Order of two Bloch levels at R in a tetragonal lattice with space group P4/nnc

A particle in the infinite continuum has H = −∇² + V, with

V = 1.5 C₁ + 1.5 C₂
C₁ = sin x sin z + sin y sin z
C₂ = cos 3x cos y cos z − cos x cos 3y cos z

The coordinates are the phases bᵢ·r of the cell's reciprocal basis, so ∇² = ∂x² + ∂y² + 0.75∂z², with energies in units of ħ²b₁²/2m. Reciprocal vectors G = (h, j, l) have integer entries, and |G|² = h² + j² + 0.75l².

At Bloch vector k = (1/2, 0, 1/2), sector A is odd under (x, y, z) → (−x, −y, −z) and (x + π, −y, z + π). Sector B is even under (−x, −y, −z), and odd under (x + π, −y, z + π). Bound their lowest levels, E_A and E_B, and Δ = E_B − E_A.

Bounds are rounded outwards (lower ones down, upper ones up), and each term in a sum's upper bound is rounded up. Percentages, and bounds on Δ for this V, come from the printed numbers.

Term by term V ≥ −(1.5×2 + 1.5×2) = −6, and subdividing the cell proves V ≥ v = −3.01.

Sector A has symmetrized waves of kinetic energy 0.4375, 1.4375, 1.4375, …, of which 14 are needed.

function | kinetic energy t | mean square
f₁ = sin(x/2 + z/2) | 0.4375 | 1/2
f₂ = cos(x/2 − z/2) sin y | 1.4375 | 1/4
f₃ = sin(x/2 − 3z/2) | 1.9375 | 1/2
f₄ = sin(3x/2 − z/2) | 2.4375 | 1/2
f₅ = cos(x/2 + 3z/2) sin y | 2.9375 | 1/4
f₆ = sin(3x/2 + 3z/2) | 3.9375 | 1/2
f₇ = sin(5x/2 + z/2) cos y | 7.4375 | 1/4
f₈ = sin(5x/2 − 3z/2) cos y | 8.9375 | 1/4
f₉ = sin(x/2 + z/2) cos 3y | 9.4375 | 1/4
f₁₀ = sin(x/2 − 3z/2) cos 3y | 10.9375 | 1/4
f₁₁ = sin(3x/2 − z/2) cos 3y | 11.4375 | 1/4
f₁₂ = sin(3x/2 + 3z/2) cos 3y | 12.9375 | 1/4
f₁₃ = sin(7x/2 − z/2) cos y | 13.4375 | 1/4
f₁₄ = sin(7x/2 + 3z/2) cos y | 14.9375 | 1/4

C₁f₁ = (1/4) f₁ + (1/2) f₂ − (1/4) f₃ + (1/4) f₄ − (1/2) f₅ − (1/4) f₆
C₂f₁ = −(1/4) f₇ − (1/4) f₈ + (1/4) f₉ + (1/4) f₁₀ − (1/4) f₁₁ − (1/4) f₁₂ + (1/4) f₁₃ + (1/4) f₁₄
Vf₁ = 0.375 f₁ + 0.75 f₂ − 0.375 f₃ + 0.375 f₄ − 0.75 f₅ − 0.375 f₆ − 0.375 f₇ − 0.375 f₈ + 0.375 f₉ + 0.375 f₁₀ − 0.375 f₁₁ − 0.375 f₁₂ + 0.375 f₁₃ + 0.375 f₁₄

So f₁ has energy θ = 0.4375 + 0.375 = 0.8125, and squared couplings (after normalization) w₂ = 0.75²/2 = 0.28125, w₃ = 0.375² = 0.140625, w₄ = 0.375² = 0.140625, w₅ = 0.75²/2 = 0.28125, w₆ = 0.375² = 0.140625, w₇ = 0.375²/2 = 0.0703125, w₈ = 0.375²/2 = 0.0703125, w₉ = 0.375²/2 = 0.0703125, w₁₀ = 0.375²/2 = 0.0703125, w₁₁ = 0.375²/2 = 0.0703125, w₁₂ = 0.375²/2 = 0.0703125, w₁₃ = 0.375²/2 = 0.0703125 and w₁₄ = 0.375²/2 = 0.0703125. W = V − v is nonnegative with mean 3.385 in f₁, so Cauchy–Schwarz gives W ≥ |Wf₁⟩⟨Wf₁|/⟨f₁, Wf₁⟩ (Aronszajn). This rank-one term lifts the lowest level of −∇² + v from −2.5725 to at least E, for any E between that and the next level, −1.5725, at which Σ w/(t + v − E) ≤ 3.385²/(E + 2.5725) − 3.385. At E = −1.61 the left side is 0.28125/0.0375 + 0.140625/0.5375 + 0.140625/1.0375 + 0.28125/1.5375 + 0.140625/2.5375 + 0.0703125/6.0375 + 0.0703125/7.5375 + 0.0703125/8.0375 + 0.0703125/9.5375 + 0.0703125/10.0375 + 0.0703125/11.5375 + 0.0703125/12.0375 + 0.0703125/13.5375 ≤ 7.500 + 0.262 + 0.136 + 0.183 + 0.056 + 0.012 + 0.010 + 0.009 + 0.008 + 0.008 + 0.007 + 0.006 + 0.006 = 8.203 and the right is at least 8.519, so E_A ≥ −1.61. V averages 0.375 in f₂, so f₁ + u f₂ has energy (0.8125 + 0.75 u + 0.90625 u²)/(1 + 0.5 u²), and u = −0.61 gives E_A ≤ 0.59.

Sector B starts at t = 0.4375, 1.4375, 1.4375, …, of which 14 are needed.

function | t | mean square
g₁ = cos(x/2 + z/2) | 0.4375 | 1/2
g₂ = sin(x/2 − z/2) sin y | 1.4375 | 1/4
g₃ = cos(x/2 − 3z/2) | 1.9375 | 1/2
g₄ = cos(3x/2 − z/2) | 2.4375 | 1/2
g₅ = sin(x/2 + 3z/2) sin y | 2.9375 | 1/4
g₆ = cos(3x/2 + 3z/2) | 3.9375 | 1/2
g₇ = cos(5x/2 + z/2) cos y | 7.4375 | 1/4
g₈ = cos(5x/2 − 3z/2) cos y | 8.9375 | 1/4
g₉ = cos(x/2 + z/2) cos 3y | 9.4375 | 1/4
g₁₀ = cos(x/2 − 3z/2) cos 3y | 10.9375 | 1/4
g₁₁ = cos(3x/2 − z/2) cos 3y | 11.4375 | 1/4
g₁₂ = cos(3x/2 + 3z/2) cos 3y | 12.9375 | 1/4
g₁₃ = cos(7x/2 − z/2) cos y | 13.4375 | 1/4
g₁₄ = cos(7x/2 + 3z/2) cos y | 14.9375 | 1/4

C₁g₁ = −(1/4) g₁ − (1/2) g₂ + (1/4) g₃ + (1/4) g₄ + (1/2) g₅ − (1/4) g₆
C₂g₁ = (1/4) g₇ + (1/4) g₈ − (1/4) g₉ − (1/4) g₁₀ − (1/4) g₁₁ − (1/4) g₁₂ + (1/4) g₁₃ + (1/4) g₁₄
Vg₁ = −0.375 g₁ − 0.75 g₂ + 0.375 g₃ + 0.375 g₄ + 0.75 g₅ − 0.375 g₆ + 0.375 g₇ + 0.375 g₈ − 0.375 g₉ − 0.375 g₁₀ − 0.375 g₁₁ − 0.375 g₁₂ + 0.375 g₁₃ + 0.375 g₁₄

Here θ = 0.4375 − 0.375 = 0.0625, and w₂ = 0.75²/2 = 0.28125, w₃ = 0.375² = 0.140625, w₄ = 0.375² = 0.140625, w₅ = 0.75²/2 = 0.28125, w₆ = 0.375² = 0.140625, w₇ = 0.375²/2 = 0.0703125, w₈ = 0.375²/2 = 0.0703125, w₉ = 0.375²/2 = 0.0703125, w₁₀ = 0.375²/2 = 0.0703125, w₁₁ = 0.375²/2 = 0.0703125, w₁₂ = 0.375²/2 = 0.0703125, w₁₃ = 0.375²/2 = 0.0703125 and w₁₄ = 0.375²/2 = 0.0703125. Now W has mean 2.635, and E = −1.65 lies between −2.5725 and −1.5725. The sum is 0.28125/0.0775 + 0.140625/0.5775 + 0.140625/1.0775 + 0.28125/1.5775 + 0.140625/2.5775 + 0.0703125/6.0775 + 0.0703125/7.5775 + 0.0703125/8.0775 + 0.0703125/9.5775 + 0.0703125/10.0775 + 0.0703125/11.5775 + 0.0703125/12.0775 + 0.0703125/13.5775 ≤ 3.630 + 0.244 + 0.131 + 0.179 + 0.055 + 0.012 + 0.010 + 0.009 + 0.008 + 0.007 + 0.007 + 0.006 + 0.006 = 4.304, against 2.635²/0.9225 − 2.635 ≥ 4.891, so E_B ≥ −1.65. V averages −0.375 in g₂, so g₁ + u g₂ has energy (0.0625 − 0.75 u + 0.53125 u²)/(1 + 0.5 u²), and u = 0.61 gives E_B ≤ −0.16.

So far −2.24 ≤ Δ ≤ 1.45, which leaves the order open. Now let P project on a sector's n functions of least kinetic energy, listed above or not. Ritz's upper bound ignores the rest. Schur's lower bound keeps the couplings to them, but lowers V to −3.01 among them. Aronszajn's lowers W = V + 3.01 ≥ 0 to WP(PWP)⁻¹PW, and also bounds the second level, which Temple's inequality needs.

sector | n | Ritz (upper) | Schur | Aronszajn | Temple | (upper − best lower)/splitting | time
A | 1 | 0.82 | −1.72 | −1.61 | no bound | 266% | 4 ms
A | 3 | 0.59 | −1.25 | −1.11 | no bound | 186% | 5 ms
A | 7 | 0.46 | −0.09 | 0.06 | no bound | 44% | 6 ms
A | 19 | 0.366 | 0.271 | 0.277 | −0.661 | 9.8% | 9 ms
A | 46 | 0.323 | 0.294 | 0.295 | −0.093 | 3.1% | 23 ms
A | 105 | 0.3021 | 0.3009 | 0.3009 | 0.2700 | 0.13% | 63 ms
A | 158 | 0.30126 | 0.30104 | 0.30105 | 0.29331 | 0.023% | 0.1 s
B | 1 | 0.07 | −1.80 | −1.65 | no bound | 188% | 5 ms
B | 3 | −0.16 | −1.52 | −1.26 | no bound | 121% | 5 ms
B | 7 | −0.48 | −0.77 | −0.70 | −1.63 | 24% | 6 ms
B | 19 | −0.578 | −0.624 | −0.621 | −0.856 | 4.7% | 11 ms
B | 46 | −0.598 | −0.615 | −0.614 | −0.737 | 1.8% | 24 ms
B | 105 | −0.61079 | −0.61167 | −0.61166 | −0.62375 | 0.095% | 67 ms
B | 158 | −0.61147 | −0.61158 | −0.61158 | −0.61357 | 0.012% | 0.1 s

Hence −0.91284 ≤ Δ ≤ −0.91252, and B is lower. The table's percentages take the splitting as 0.91268. Among all the levels at this k (uncertified), E_A is shared by bands 3 and 4 and E_B is shared by bands 1 and 2.

First-order perturbation theory gives Δ = −0.75. Second order gives 0.8125 − 0.28125/1 − 0.140625/1.5 − 0.140625/2 − 0.28125/2.5 − 0.140625/3.5 − 0.0703125/7 − 0.0703125/8.5 − 0.0703125/9 − 0.0703125/10.5 − 0.0703125/11 − 0.0703125/12.5 − 0.0703125/13 − 0.0703125/14.5 ≈ 0.1594 for A, which is provably too low, by about 16% of |Δ|. For B it gives 0.0625 − 0.28125/1 − 0.140625/1.5 − 0.140625/2 − 0.28125/2.5 − 0.140625/3.5 − 0.0703125/7 − 0.0703125/8.5 − 0.0703125/9 − 0.0703125/10.5 − 0.0703125/11 − 0.0703125/12.5 − 0.0703125/13 − 0.0703125/14.5 ≈ −0.5906, which is provably too high, by about 2.3% of |Δ|.

With λV in place of V, second order predicts Δ ≈ −0.75 λ.

λ | predicted | certified Δ
−1 | 0.750 | [0.912, 0.913]
0.25 | −0.188 | [−0.193, −0.192]
0.5 | −0.375 | [−0.411, −0.410]
1 | −0.750 | [−0.913, −0.912]
2 | −1.50 | [−1.79, −1.77]
4 | −3.00 | [−2.81, −2.77]